Gap of a valence-bond solid of spins 5/2, 3/2 and 3

An infinite chain repeats the sites A, B, C, of spins 5/2, 3/2, 3. H = Σhᵢ has P(4) on AB, 4P(7/2) + 4P(9/2) on BC and P(5/2) + P(7/2) + P(9/2) + P(11/2) on CA, where P(J) projects two neighbours on total spin J. Bound the bulk gap Δ.

All bounds are rounded outwards (lower ones down, upper ones up). The percentage width comes from the printed bounds, as does the percentage after “at least”, which is rounded down.

The ground state Ω has n = 1, 2, 4 spin-½ singlets on AB, BC, CA, which caps J at 3, 5/2, 3/2, and is unique by the AKLT argument. With x = Sᵢ·Sᵢ₊₁:
AB: J = 1, 2, 3, 4 has x = −21/4, −13/4, −1/4, 15/4, so h = (4x + 21)(4x + 13)(4x + 1)/16128
BC: J = 3/2, 5/2, 7/2, 9/2 has x = −6, −7/2, 0, 9/2, so h = −(x + 6)(2x + 7)(x − 6)/63
CA: J = 1/2, 3/2, 5/2, 7/2, 9/2, 11/2 has x = −10, −17/2, −6, −5/2, 2, 15/2, so h = −(x + 10)(2x + 17)(2x³ − 17x² + 21x − 90)/25200

Upper bounds. The single mode ΣuᵢSᵢᶻΩ is orthogonal to Ω. Sᵢᶻ raises a bond's total spin J by at most 1, so the bond costs K|uᵢ − uᵢ₊₁|², with K the product of the top J's probability, the mean squared matrix element and the first penalty. Correlations are ⟨SᵢᶻSⱼᶻ⟩ = (Sᵢ+1)(Sⱼ+1)/3 times −n/(n+2) for each bond between.
bond | J: probability | squared element | K | −n/(n+2)
AB | 1: 3/10, 2: 7/18, 3: 14/45 | 3 → 4: 45/112 | 1/8 | −1/3
BC | 3/2: 3/5, 5/2: 2/5 | 5/2 → 7/2: 5/7 | 8/7 | −1/2
CA | 1/2: 5/9, 3/2: 4/9 | 3/2 → 5/2: 9/5 | 4/5 | −2/3
For uᵢ = (−1)ⁱ a cell has energy 579/70 and squared norm 355/12, so Δ ≤ 0.280. Multiplying uᵢ by 4, 2, −1 on A, B, C changes these to 899/70 and 775/12, so Δ ≤ 174/875. Optimizing a plane wave that alters Ω's matrix-product tensors on 1, 2, 3 sites (21, 93, 610 parameters, 3 s) gives Δ ≤ 0.1988, 0.170, 0.163 at a phase per cell of π. On 2 sites, waves with Sᶻ = 0, 1, 2 give 0.170, 0.170, 0.468.

On three sites the penalized spins of the two bonds overlap by 6j symbols. The lowest sectors of h₁ + h₂ with several states in which both bonds can be penalized:
sites | total spin | bond spins | overlaps | least nonzero level
ABC | 2 | 4 × 7/2,9/2 | [[5√3/42,√6/84]] | (E − 4)(98E² − 490E + 375) = 0, E = (35 − 5√19)/14
ABC | 3 | 4 × 7/2,9/2 | [[√66/21,√15/42]] | (E − 4)(49E² − 245E + 165) = 0, E = (35 − √565)/14
ABC | 4 | 4 × 7/2,9/2 | [[5√6/21,5√3/42]] | (E − 4)(49E² − 245E + 121) = 0, E = (35 − √741)/14
ABC | 5 | 4 × 7/2,9/2 | [[5√39/42,5√42/84]] | (E − 4)(98E² − 490E + 117) = 0, E = (35 − √991)/14
BCA | 1 | 7/2 × 5/2 | [[√7/7]] | 7E² − 35E + 24 = 0, E = (35 − √553)/14
BCA | 2 | 7/2,9/2 × 5/2,7/2 | [[19√15/105,4√3/21], [√30/21,√6/42]] | 245E⁴ − 2450E³ + 7427E² − 6510E + 1296 = 0, E = 0.2811
BCA | 3 | 7/2,9/2 × 5/2,7/2,9/2 | [[√6/6,2/3,√110/42], [√165/21,√110/42,1/21]] | 6/7
BCA | 4 | 7/2,9/2 × 5/2,7/2,9/2,11/2 | [[−5√22/42,2√33/21,13√462/462,4√77/231], [5√11/21,√66/14,√231/77,1/√1386]] | 1
BCA | 5 | 7/2,9/2 × 7/2,9/2,11/2 | [[−4√7/21,19√77/231,√(52/231)], [√26/6,√286/33,1/√66]] | 1
CAB | 1 | 5/2 × 4 | [[√7/14]] | 28E² − 56E + 27 = 0, E = (14 − √7)/14
CAB | 2 | 5/2,7/2 × 4 | [[3√5/14], [1/7]] | 1/2
CAB | 3 | 5/2,7/2,9/2 × 4 | [[3√11/14], [√66/21], [√15/42]] | (E − 1)²(98E² − 196E + 33) = 0, E = (14 − √130)/14
CAB | 4 | 5/2,7/2,9/2,11/2 × 4 | [[5√33/42], [√22/7], [5√77/154], [1/√462]] | 1
CAB | 5 | 7/2,9/2,11/2 × 4 | [[√273/21], [5√3003/462], [3√77/154]] | 1
CAB | 6 | 9/2,11/2 × 4 | [[√385/22], [3√11/22]] | 1
Over all sectors, listed or not, the nonzero levels are at least 0.2514 on ABC; 0.2811 on BCA; 0.1855 on CAB. As H² ≥ Σ(hᵢ + hᵢ₊₁)² − Σhᵢ², and h² is at most its largest weight times h, H² ≥ γH holds with γ, set by BC, equal to 0.2514 + 0.2811 − 4, which is not positive.

Lower bounds. Let εₘ be the least nonzero level of m consecutive terms with open ends. Terms more than 1 apart commute, so their products are ≥ 0, and ‖h‖ ≤ 4. Squaring the block and adding its translates, as Knabe did, then gives Δ ≥ (mεₘ − 4)/(m − 1), which no length below makes positive. More flexibly, a semidefinite program makes Σᵢⱼhᵢhⱼ/(m − |i − j|) − γΣhᵢ/m + Y⊗1 − 1⊗Y ≥ 0 on the block, where Y acts on the excited states of m − 1 terms, within each total spin. Over all translates Y cancels and only distant products are missing, so H² ≥ γH and Δ ≥ γ.
m | largest matrix | εₘ ≥ | its total spin and sites | unknowns in Y | γ | seconds
2 | 4 | 0.1855 | 3, CAB | 7 | fails (≈ −0.92) | 0.07
3 | 21 | 0.1956 | 3/2, BCAB | 113 | fails (≈ −0.0050) | 0.3
4 | 104 | 0.1840 | 4, ABCAB | 2411 | 0.141 | 7
5 | 390 | 0.1866 | 2, CABCAB | – | not run | 2

What mattered at m = 4. Each version of that inequality is limited by a worst block state (uncertified), whose products at distance 0, 1, … add up to about the best γ, in units of its energy. With Y = 0 it has 10, 52, 32, 6% of its energy on successive terms, whereas Y forces equal shares, on average over where the block starts.
version | % of its energy in the leading parts of h | products by distance | γ
Y = 0 | CA(5/2): 46, AB(4): 32, BC(7/2): 14, CA(7/2): 6, the rest: 2 | 1.479, −1.768, 0.137, 0.001 | none
no products beyond distance 1 | AB(4): 38, CA(5/2): 37, BC(7/2): 17, CA(7/2): 6, the rest: 2 | 1.565, −1.736 | none
full | CA(5/2): 46, AB(4): 38, BC(7/2): 12, CA(7/2): 3, the rest: 1 | 1.370, −1.374, 0.139, 0.007 | 0.141

So 0.141 ≤ Δ ≤ 0.163, a width of 13% of the upper bound. The bound from the best explicit u above is too high by at least 21%.